Magnetization steps of spins 1/2 on a hexagonal trapezohedron

All 14 sites have spin s = 1/2. H = Σ J Sᵢ·Sⱼ over 24 bonds:
J = 3 on 1–2, 1–12, 2–3, 3–4, 4–5, 5–6, 6–7, 7–8, 8–9, 9–10, 10–11, 11–12
J = 1 on 1–13, 2–14, 3–13, 4–14, 5–13, 6–14, 7–13, 8–14, 9–13, 10–14, 11–13, 12–14
Bound the lowest energy E(S) of each total spin. With M the total Sᶻ, which M are provably the ground state's in H − hM?

Bounds on E(S) are rounded outwards (lower ones down, upper ones up), and the largest ε is rounded up. Gaps, steps and percentages come from the printed numbers.

The polarized state has E(7) = 12×0.75 + 12×0.25 = 12. A magnon Σ uᵢS⁻ᵢ lowers this by ε if εuᵢ = Σⱼ J sⱼ(uᵢ − uⱼ). Here Σⱼ J sⱼ is 3.5 on {1…12} and 3 on {13,14}, which leads to ε(ε − 2)²(ε − 7/2)³(ε − 5)²(ε² − 7ε + 11/2)²(ε² − (19/2)ε + 18) = 0. The largest ε is the top root of ε² − (19/2)ε + 18, just under 6.8861. Magnons are bosons whose hard cores and SᶻSᶻ repulsion (J > 0) only raise the energy, so E(7 − k) ≥ 12 − 6.8861k, and ε is the saturation field.

For S = 2, split H − 3M into solvable pieces and their symmetry images, whose minima add up to a lower bound. S(A) sums the spins on the sites A, and a ⊗ b → c gives the sizes of two spins and of their sum. M′ is a piece's own M:
  0.75 S₁·S₂ − 0.75M′ is least at 1/2 ⊗ 1/2 → 0: 0.75×(−0.75) − 0.75×0 = −0.5625 [12 images]
  0.625 S₁·S(2,12) is least at 1/2 ⊗ 1 → 1/2: 0.625×(−1) = −0.625 [12 images]
  0.5 S(1,3)·S(2,13) − 0.5M′ is least at 1 ⊗ 1 → 0: 0.5×(−2) − 0.5×0 = −1 [12 images]
Bonds in several pieces get their full J: 0.75 + 2×0.625 + 2×0.5 = 3 on 1–2; 2×0.5 = 1 on 1–13 (and bonds equivalent by symmetry). The pieces' fields total 2×0.75 + 3×0.5 = 3 on 1…12; 6×0.5 = 3 on 13, 14. The sum is −12×0.5625 − 12×0.625 − 12×1 = −26.25, so at M = S, E(S) ≥ −26.25 + 3S.

A moment bound minimizes ⟨H⟩ requiring only ⟨O†O⟩ ≥ 0 for spin polynomials O of a given degree (at degree 3, scalars and vectors on connected sites), and that S² acts as S(S+1) in the moments used. From degree 2 it also uses two facts about a sector's lowest state: ⟨[H, Sᵢ·Sⱼ×Sₖ]⟩ = 0, and ⟨[O, [H, O]]⟩ ≥ 0 for O = Σ c Sᵢ·Sⱼ. At S = 2 the sizes are 9 (<0.1 s), 168 (0.2 s) and 724 (0.8 s) moments. Certified bounds on E(S), with the pieces retuned for each S:
S | multiplets | magnons ≥ | pieces ≥ | degree 1 ≥ | degree 2 ≥ | degree 3 ≥ | trial ≤
6 | 13 | 5.113 | 5.000 | −15.513 | 5.113 | 5.113 | 5.114
5 | 77 | −1.773 | −2.000 | −21.376 | −1.581 | −1.374 | −1.328
4 | 273 | −8.659 | −9.000 | −26.257 | −7.537 | −7.239 | −7.143
3 | 637 | −15.545 | −16.000 | −30.157 | −12.493 | −12.151 | −12.030
2 | 1001 | −22.431 | −20.250 | −33.080 | −15.973 | −15.765 | −15.661
1 | 1001 | −29.317 | −21.000 | −35.027 | −18.104 | −17.956 | −17.878
0 | 429 | −36.203 | −21.000 | −36.001 | −19.070 | −18.999 | −18.991

Relative to the spectrum's width, about 12 + 18.991 = 30.991, the worst gaps to the trial energies are 56% for magnons (at S = 0), 15% for pieces (at S = 2), 67% for degree 1 (at S = 6), 1.5% for degree 2 (at S = 3) and 0.39% for degree 3 (at S = 3).

M = S is lowest wherever its trial energy − hS is below the lower bound − hS′ of every other spin S′. That proves these steps below saturation:
  M = 0 between h = 0 and −17.956 + 18.991 = 1.035
  M = 1 between h = −17.878 + 18.999 = 1.121 and −15.765 + 17.878 = 2.113
  M = 2 between h = −15.661 + 17.956 = 2.295 and −12.151 + 15.661 = 3.51
  M = 3 between h = −12.03 + 15.765 = 3.735 and −7.239 + 12.03 = 4.791
  M = 4 between h = −7.143 + 12.151 = 5.008 and −1.374 + 7.143 = 5.769
  M = 5 between h = −1.328 + 7.239 = 5.911 and 5.113 + 1.328 = 6.441
  M = 6 between h = 5.114 + 1.374 = 6.488 and 12 − 5.114 = 6.886
The widest of these, at 2/7 of the full M, spans 18% of the saturation field. The graph is bipartite, so Lieb–Mattis gives S = 0 at h = 0 without any numerics.